Anisotropic two-photon Rabi model: lowest level of a sector

A doublet (σz = ±1, σ₊ = σ₋† = |↑⟩⟨↓|) couples to an untruncated oscillator a. In units of a's quantum,
H = a†a + 1.5σz + 0.4(a²σ₊ + a†²σ₋) + 0.1(a†²σ₊ + a²σ₋).
Enclose the lowest energy E among the states that H connects to |0,↓⟩ (no quanta).

Bounds are rounded outwards (lower ones down, upper ones up). Gaps, misses and percentage errors come from the printed numbers.

a²σ₊ annihilates |0,↓⟩, and a†²σ₊ and a†²σ₋ alternately generate |0,↓⟩, |2,↑⟩, |4,↓⟩, |6,↑⟩, |8,↓⟩, …. In this chain d(n) = ⟨n|H|n⟩ and β(n) = ⟨n−1|H|n⟩², counting sites from 0.
|4j,↓⟩: d(2j) = 4j − 1.5, β(2j) = 0.16(4j)(4j−1).
|4j+2,↑⟩: d(2j+1) = (4j+2) + 1.5 = 4j + 3.5, β(2j+1) = 0.01(4j+2)(4j+1).
Thus d = −1.5, 3.5, 2.5, 7.5, 6.5, 11.5, 10.5, 15.5, … and β = 0, 0.02, 1.92, 0.3, 8.96, 0.9, 21.12, 1.82, ….

For any weight q > 0, a link can lower the energy by at most qψ(n)² + (β/q)ψ(n−1)², by a completed square. So H ≥ diag R, with R(n) = d(n) − q(n) − β(n+1)/q(n+1) and q(0) = 0. The weights q(2j) = 0.8(4j) and q(2j+1) = 0.8(4j+2) give
R(2j) = 4j − 1.5 − 0.8(4j) − 0.0125(4j+1) = 0.75j − 1.5125,
R(2j+1) = 4j + 3.5 − 0.8(4j+2) − 0.2(4j+3) = 1.3.
So R = −1.5125, 1.3, −0.7625, 1.3, −0.0125, … and E ≥ R(0) = −1.5125.

Now keep sites 0 to 3 exact. For the tail, q(2j) = 0.625(4j) and q(2j+1) = 0.625(4j+2) give
R(2j) = 4j − 1.5 − 0.625(4j) − 0.016(4j+1) = 1.436j − 1.516,
R(2j+1) = 4j + 3.5 − 0.625(4j+2) − 0.256(4j+3) = 0.476j + 1.482.
Beyond site 3, R(n) ≥ R(4) = 1.356 ≥ x = −1.5046, so there the pivots of H − x, eliminated inwards by p(n) = d(n) − x − β(n+1)/p(n+1), are at least q(n). From q(4) = 5, rounding down:
p(3): 9.0046 − 8.96/5 → 7.2126
p(2): 4.0046 − 0.3/7.2126 → 3.963
p(1): 5.0046 − 1.92/3.963 → 4.5201
p(0): 0.0046 − 0.02/4.5201 → 0.0001
All are positive, so E ≥ −1.5046. The state ψ = (100, −3, 1) has Σψ² = 10010 and Σdψ² = −15000 + 31.5 + 2.5 = −14966, and the links subtract 2(300√0.02 + 3√1.92) ≥ 93.1, so ⟨H⟩ ≤ (−14966 − 93.1)/10010 ≤ −1.5044.

The coupling lowers the level by S = d(0) − E ≈ 0.00442. Each row is a separate certificate, whose pivots keep more digits than the worked ones.
last site kept | lower (pivots) | upper (chain cut there) | gap/S | time
1 | −1.50473 | −1.50399 | 0.17 | 3 ms
2 | −1.5044295 | −1.5044199 | 0.0022 | 3 ms
3 | −1.50442486 | −1.50442386 | 2.3e-4 | 3 ms
4 | −1.504424443 | −1.504424430 | 2.9e-6 | 4 ms

The bound −1.5125 misses by 183% of S, of which 35% is ⟨R⟩ − R(0) and 65% the dropped squares. Uncertified, ⟨a†a⟩ ≈ 0.00244 and ⟨σz⟩ ≈ −0.998.

Second-order perturbation theory about site 0 gives −1.5 − 0.02/5 ≈ −1.5040000, which is too high by 9.6% of S. Fourth order adds (0.02/5²)(0.02/5 − 1.92/4) ≈ −0.0003808, and the sum, −1.5043808, is too high by 0.99% of S. Without the odd links (rotating-wave approximation) the lowest level is the unpaired |0,↓⟩, at −1.5, which is too high by 100% of S.

With the couplings scaled by λ, new round weights, and the miss and S taken from each row's upper bound:
λ | bound from the least R | E | its miss/S
0.25 | −1.501000 | [−1.500252, −1.500251] | 298%
0.5 | −1.50313 | [−1.50103, −1.50102] | 207%
1.5 | −1.5375 | [−1.5116, −1.5115] | 226%